A lower bound worked in full for HSiO, (3e, 3o)

The model geometry is Cs, with these bond lengths in Å: Si–O 1.54; Si–H 1.54. Angle: H–Si–O 119°. H is the Coulomb Hamiltonian of 3 electrons in the 3 natural orbitals of a ²A′ CASSCF/cc-pVDZ solution, with 10 inner orbitals (9 a′, 1 a″) kept full.

Orbitals (Cs labels; main atomic weights):
1 (a″): π(Si–O); O 2p 73%, Si 3p 26%
2 (a′): σ*(Si–O, Si–H); Si 3p 46%, Si 3s 31%
3 (a″): π*(Si–O); Si 3p 66%, O 2p 27%

With E_pq = Σ_σ a†_pσ a_qσ, and leaving out the constant energy of the nuclei and inner orbitals, H = Σ h_pq E_pq + ½ Σ (pq|rs)(E_pq E_rs − δ_qr E_ps). The integrals below, rounded to whole millihartrees (mEh), define this finite model, whose lower bounds say nothing about the continuum. Those not related to them by permutation symmetry are zero.
h₁₁ = −1280, h₂₂ = −957, h₃₃ = −861, h₁₃ = 165
(11|11) = 554, (22|22) = 409, (33|33) = 455, (11|22) = 286, (11|33) = 478, (22|33) = 314
(12|12) = 9, (13|13) = 157, (23|23) = 23
(11|13) = −163, (12|23) = 10, (13|22) = 16, (13|33) = −108

Enclose its lowest doublet energy E by a trial state and a certificate short enough to check.

Energy bounds are rounded outwards (lower ones down, upper ones up), and floors on eigenvalues and the certificate's constant are rounded down. Gaps come from the printed energies.

The determinant Φ with occupations |210⟩ has E₀ = 2h₁₁ + h₂₂ + (11|11) + 2(11|22) − (12|12) = −2400. These orthogonal functions have its spin:
E₃₁²Φ/2, with coupling to Φ (13|13) = 157, lies −2h₁₁ + 2h₃₃ − (11|11) + (33|33) − 2(11|22) + 2(22|33) + (12|12) − (23|23) = 781 above it
E₂₁E₃₂Φ, with squared norm 2 and coupling to Φ −h₁₃ − (11|13) + 2(12|23) − (13|22) = 2
On Φ and these, H − E₀ has the lower triangle [0; 157, 781; 2, −83, 598]. The coefficients 1, −0.2, −0.03 give E ≤ −2400 − 32.1378/1.0418 ≤ −2430.84. Full CI, which is numerically exact, gives E ≤ −2431.143, so the correlation energy E₀ − E is 31.143 mEh.

On 3 electrons, H is a sum over pairs of K = (h + h′)/2 + v, where h and h′ act on the pair's two electrons and v is their repulsion. A doublet has on average 1.5 singlet and 1.5 triplet pairs. Each costs at least K's lowest eigenvalue for its spin (the D condition). The normalized pair 11 has 2×(−1280)/2 + 554 = −726.0, and 12 has (−1280 − 957)/2 + 286 ± 9. Here are K's blocks, as rounded lower triangles, each with a floor on its eigenvalues that was proved by exact elimination.
Singlet 11, 13, 22, 33: [−726.0; −113.8, −435.5; 9.0, 14.1, −548.0; 157.0, −36.1, 23.0, −406.0] ≥ −813.3
Singlet 12, 23: [−823.5; 108.5, −572.0] ≥ −863.9
Triplet 12, 23: [−841.5; −88.5, −618.0] ≥ −872.3
Triplet 13: −749.5
So E ≥ −1.5×863.9 − 1.5×872.3 = −2604.3, a gap of 556% of the correlation energy.

Holes give the Q condition. The full shell has the Fock elements F₁₁ = −1280 + 554 + 2×286 − 9 + 2×478 − 157 = 636, F₂₂ = −957 + 409 + 2×286 − 9 + 2×314 − 23 = 620, F₃₃ = −861 + 455 + 2×478 − 157 + 2×314 − 23 = 998 and F₁₃ = −84, and the energy tr(h + F) = −844. Its 3 holes have −F for h and the same repulsion, and form 1.5 singlet and 1.5 triplet pairs.
Singlet 11, 13, 22, 33: [−82.0; −171.1, −182.0; 9.0, 14.1, −211.0; 157.0, −93.3, 23.0, −543.0] ≥ −596.9
Singlet 12, 23: [−333.0; 68.0, −472.0] ≥ −499.8
Triplet 12, 23: [−351.0; −48.0, −518.0] ≥ −530.9
Triplet 13: −496.0
So E ≥ −844 − 1.5×596.9 − 1.5×530.9 = −2535.7, a gap of 336%.

Subtracting squares first does better. Let γ_pq = ⟨E_pq⟩ and Γ_pq,rs = Σ_στ ⟨a†_pσ a†_qτ a_sτ a_rσ⟩ = Γ_qp,sr = Γ_rs,pq in a real state, so that ⟨H⟩ = Σ h_pq γ_pq + ½ Σ (pr|qs) Γ_pq,rs. ‖B‖² is ⟨B†B⟩ summed over any spin components, P†_pq = a†_p↑a†_q↓ + a†_q↑a†_p↓ (one term if p = q), and σ_pq = a†_p σ a_q with Pauli's matrices.
s₁ = ‖P†₁₃ − 0.93P†₁₁ − 0.18P†₃₃‖² = 2.8973 − 1.8649γ₁₁ − 1.0324γ₃₃ + 2.22γ₁₃ + 0.43245Γ₁₁,₁₁ + Γ₁₃,₁₃ + Γ₁₃,₃₁ + 0.0162Γ₃₃,₃₃ − 1.86Γ₁₁,₁₃ + 0.1674Γ₁₁,₃₃ − 0.36Γ₁₃,₃₃
s₂ = ‖P†₂₂ + 0.02P†₁₁‖² = 1.0004 − 0.0004γ₁₁ − γ₂₂ + 0.0002Γ₁₁,₁₁ + 0.5Γ₂₂,₂₂ + 0.02Γ₁₁,₂₂
s₃ = ‖σ₁₃ + 0.32σ₃₃ − 0.19σ₃₁ − 0.06σ₂₂‖² = 0.1083γ₁₁ + 0.0108γ₂₂ + 3.3072γ₃₃ − 0.3648γ₁₃ − 2.0722Γ₁₃,₁₃ − 1.0361Γ₁₃,₃₁ − 0.0108Γ₂₂,₂₂ + 0.0384Γ₂₃,₂₃ + 0.0768Γ₂₃,₃₂ − 0.3072Γ₃₃,₃₃ + 1.14Γ₁₁,₃₃ + 0.1944Γ₁₂,₂₃ + 0.0972Γ₁₂,₃₂ − 1.5552Γ₁₃,₃₃

In ⟨H⟩ − 183.2s₁ − 201.9s₂ − 94.3s₃, these coefficients change:
constant: −2.8973×183.2 − 1.0004×201.9 ≥ −732.77
γ₁₁: −1280 + 1.8649×183.2 + 0.0004×201.9 − 0.1083×94.3 ≈ −948.48
γ₂₂: −957 + 201.9 − 0.0108×94.3 ≈ −756.12
γ₃₃: −861 + 1.0324×183.2 − 3.3072×94.3 ≈ −983.73
γ₁₃: 330 − 2.22×183.2 + 0.3648×94.3 ≈ −42.3
Γ₁₁,₁₁: 277 − 0.43245×183.2 − 0.0002×201.9 ≈ 197.73
Γ₁₃,₁₃: 478 − 183.2 + 2.0722×94.3 ≈ 490.21
Γ₁₃,₃₁: 157 − 183.2 + 1.0361×94.3 ≈ 71.5
Γ₂₂,₂₂: 204.5 − 0.5×201.9 + 0.0108×94.3 ≈ 104.57
Γ₂₃,₂₃: 314 − 0.0384×94.3 ≈ 310.38
Γ₂₃,₃₂: 23 − 0.0768×94.3 ≈ 15.76
Γ₃₃,₃₃: 227.5 − 0.0162×183.2 + 0.3072×94.3 ≈ 253.5
Γ₁₁,₁₃: −326 + 1.86×183.2 ≈ 14.75
Γ₁₁,₂₂: 9 − 0.02×201.9 ≈ 4.96
Γ₁₁,₃₃: 157 − 0.1674×183.2 − 1.14×94.3 ≈ 18.83
Γ₁₂,₂₃: 20 − 0.1944×94.3 ≈ 1.67
Γ₁₂,₃₂: 32 − 0.0972×94.3 ≈ 22.83
Γ₁₃,₃₃: −216 + 0.36×183.2 + 1.5552×94.3 ≈ −3.39
Sharing each, unrounded, among its equal moments gives new integrals, and a new K.
Singlet 11, 13, 22, 33: [−553.01; −4.53, −404.40; 4.96, 14.14, −546.98; 18.83, −17.36, 23.00, −476.73] ≥ −557.49
Singlet 12, 23: [−557.30; 1.68, −543.79] ≥ −557.51
Triplet 12, 23: [−575.30; −0.01, −575.30] ≥ −575.32
Triplet 13: at least −547.41
So E ≥ −732.77 − 1.5×557.51 − 1.5×575.32 ≥ −2432.02, a gap of 2.8%, and with the short trial state −2432.02 ≤ E ≤ −2430.84.

What each square buys, with the weights optimized afresh each time:
square | E ≥ with those up to it | E ≥ with all but it
s₁ | −2516.5 | −2553.6
s₂ | −2455.0 | −2516.5
s₃ | −2432.0 | −2455.0

A semidefinite program over all squares of aa, a†a† and a†a (DQG) certifies −2431.706 (a gap of 1.8%, in 0.03 s). Adding T1 and T2′, the sums of two squares of cubic operators whose three-electron terms cancel, gives −2431.144 (exact but for rounding).